Density-matrix conditions for a pentagonal bipyramid in the attractive Hubbard model

The seven sites have one orbital each, and the 15 bonds are 1–2–3–4–5–6, 1–5, 1–6, 1–7, 2–6, 2–7, 3–6, 3–7, 4–6, 4–7 and 5–7. The Hamiltonian is H = −t Σ hᵢⱼ + U Σ nᵢ↑nᵢ↓, where hᵢⱼ = Σσ (c†ᵢσ cⱼσ + h.c.) hops along a bond. Here t = 1 and U = −4, so energies are in units of t.

We bound E₀, the lowest energy of this finite lattice model with six electrons and any spin, by minimizing ⟨H⟩ under conditions that every two-electron density matrix obeys. The dual solutions are verified in interval arithmetic.

Bounds are rounded outwards (lower ones down, upper ones up). Gaps, gains and their percentages come from the printed numbers.

The one-electron levels are −4.317, −0.618 (twice), 0, 1.618 (twice) and 2.317, so six free electrons close a shell below a gap of 0.618. The best determinant found gives E₀ ≤ −17.191 and a Lanczos vector of spin 0 over 1225 determinants gives E₀ ≤ −18.304, a correlation energy of 1.113.

Averaged over spin rotations and the 20 permutations of the sites that preserve H, the one- and two-electron density matrices have 73 distinct entries, which fix ⟨H⟩ and are tied by ⟨Σnᵢ⟩ = 6 and ⟨c†c(Σnᵢ − 6)⟩ = 0. Condition D asks for ⟨A†A⟩ ≥ 0 for every combination A of products cc, which gives blocks of 28 singlet and 21 triplet pairs. Alone, it lets all 15 electron pairs take the ground state of two electrons with the one-body terms divided by 5. That energy is at least −4.2158 for a singlet and −0.9870 for a triplet, so E₀ ≥ 15×(−4.2158) = −63.2370. This puts 2.18 electrons in one orbital.

Q does the same for c†c†, and G for c†c less a constant, with 49 charge and 49 spin operators. T1 and T2 ask for ⟨A†A + AA†⟩ ≥ 0 with A made of ccc or of c†cc, in which three-electron terms cancel; T2 has 343 spin-½ and 147 spin-3/2 operators. Symmetry splits the blocks further.

conditions | largest block | seconds | E₀ ≥ | gap/correlation energy
DQ | 14 | 0.06 | −61.338 | 3866%
DG | 21 | 0.1 | −18.631 | 29%
DQG | 21 | 0.1 | −18.600 | 27%
DQG + T1 | 40 | 0.2 | −18.523 | 20%
DQG + T2 terms within a bond | 37 | 0.2 | −18.593 | 26%
DQG + T2 terms on any two sites | 55 | 0.2 | −18.518 | 19%
DQG + T1 + T2 | 124 | 1.3 | −18.361 | 5.1%

The optima found violate the missing conditions by these lowest eigenvalues, for A with a unit vector of coefficients over distinct products of spin orbitals.

optimum | Q (singlet, triplet) | G (charge, spin) | T1 (spin ½, 3/2) | T2 (spin ½, 3/2)
D | −0.70, −0.61 | −3.0, −4.4 | −1.1, −0.95 | −4.4, −4.4
DQ | imposed | −2.0, −2.1 | −0.47, −0.47 | −2.1, −2.1
DG | −0.043, ≥ 0 | imposed | −0.047, −0.011 | −0.059, −0.036
DQG | imposed | imposed | −0.035, −0.0083 | −0.060, −0.043
DQG + T1 | imposed | imposed | imposed | −0.028, −0.020

A most violated T2 operator at the DQG optimum has 0.2%, 41.1% and 58.7% of its weight on one, two and three sites. Of the 0.239 that T1 and T2 gain together, T1 alone brings 32% and T2 within bonds 3%. Taking one block out of DQG lowers its unrounded bound by 42.522 for G's spin block, 0.055 for G's charge block, 0.051 for D's singlets, 0.031 for Q's singlets and 0.005 for D's triplets, and by under 0.001 for Q's triplets. Some of the uncertified optimal moments compare with the symmetry-averaged trial state's as follows.

moment | DQ | DQG | all five | trial state
⟨n₁⟩ | 0.851 | 1.042 | 1.047 | 1.073
⟨n₆⟩ | 0.872 | 0.394 | 0.383 | 0.316
⟨n₁↑n₁↓⟩ | 2.112 | 0.405 | 0.397 | 0.404
⟨n₆↑n₆↓⟩ | 2.156 | 0.116 | 0.099 | 0.063
⟨h₁₂⟩ | 0.127 | 0.864 | 0.860 | 0.879
⟨h₁₆⟩ | 0.122 | 0.526 | 0.533 | 0.532
⟨S₁·S₂⟩ | −0.005 | −0.046 | −0.052 | −0.055
⟨S₁·S₆⟩ | −0.005 | −0.021 | −0.024 | −0.025
natural occupation 2 | 0.949 | 1.730 | 1.710 | 1.762
natural occupation 3 | 0.949 | 1.730 | 1.710 | 1.762
natural occupation 4 | 0.949 | 0.199 | 0.199 | 0.203
natural occupation 5 | 0.726 | 0.183 | 0.199 | 0.203

As U varies, the first three rungs give these lower bounds.

U | best determinant | trial spin | E₀ ≤ | DQ | DG | DQG | last gap/correlation energy
−4 | −17.191 | 0 | −18.304 | −61.338 | −18.631 | −18.600 | 27%
1 | −9.647 | 0 | −9.716 | −9.883 | −9.751 | −9.746 | 43%
2 | −8.355 | 0 | −8.620 | −9.248 | −8.897 | −8.833 | 80%
4 | −6.592 | 0 | −7.375 | −8.703 | −7.956 | −7.909 | 68%
8 | −4.734 | 0 | −5.979 | −8.220 | −7.041 | −7.014 | 83%
16 | −3.431 | 0 | −4.821 | −7.862 | −6.394 | −6.362 | 111%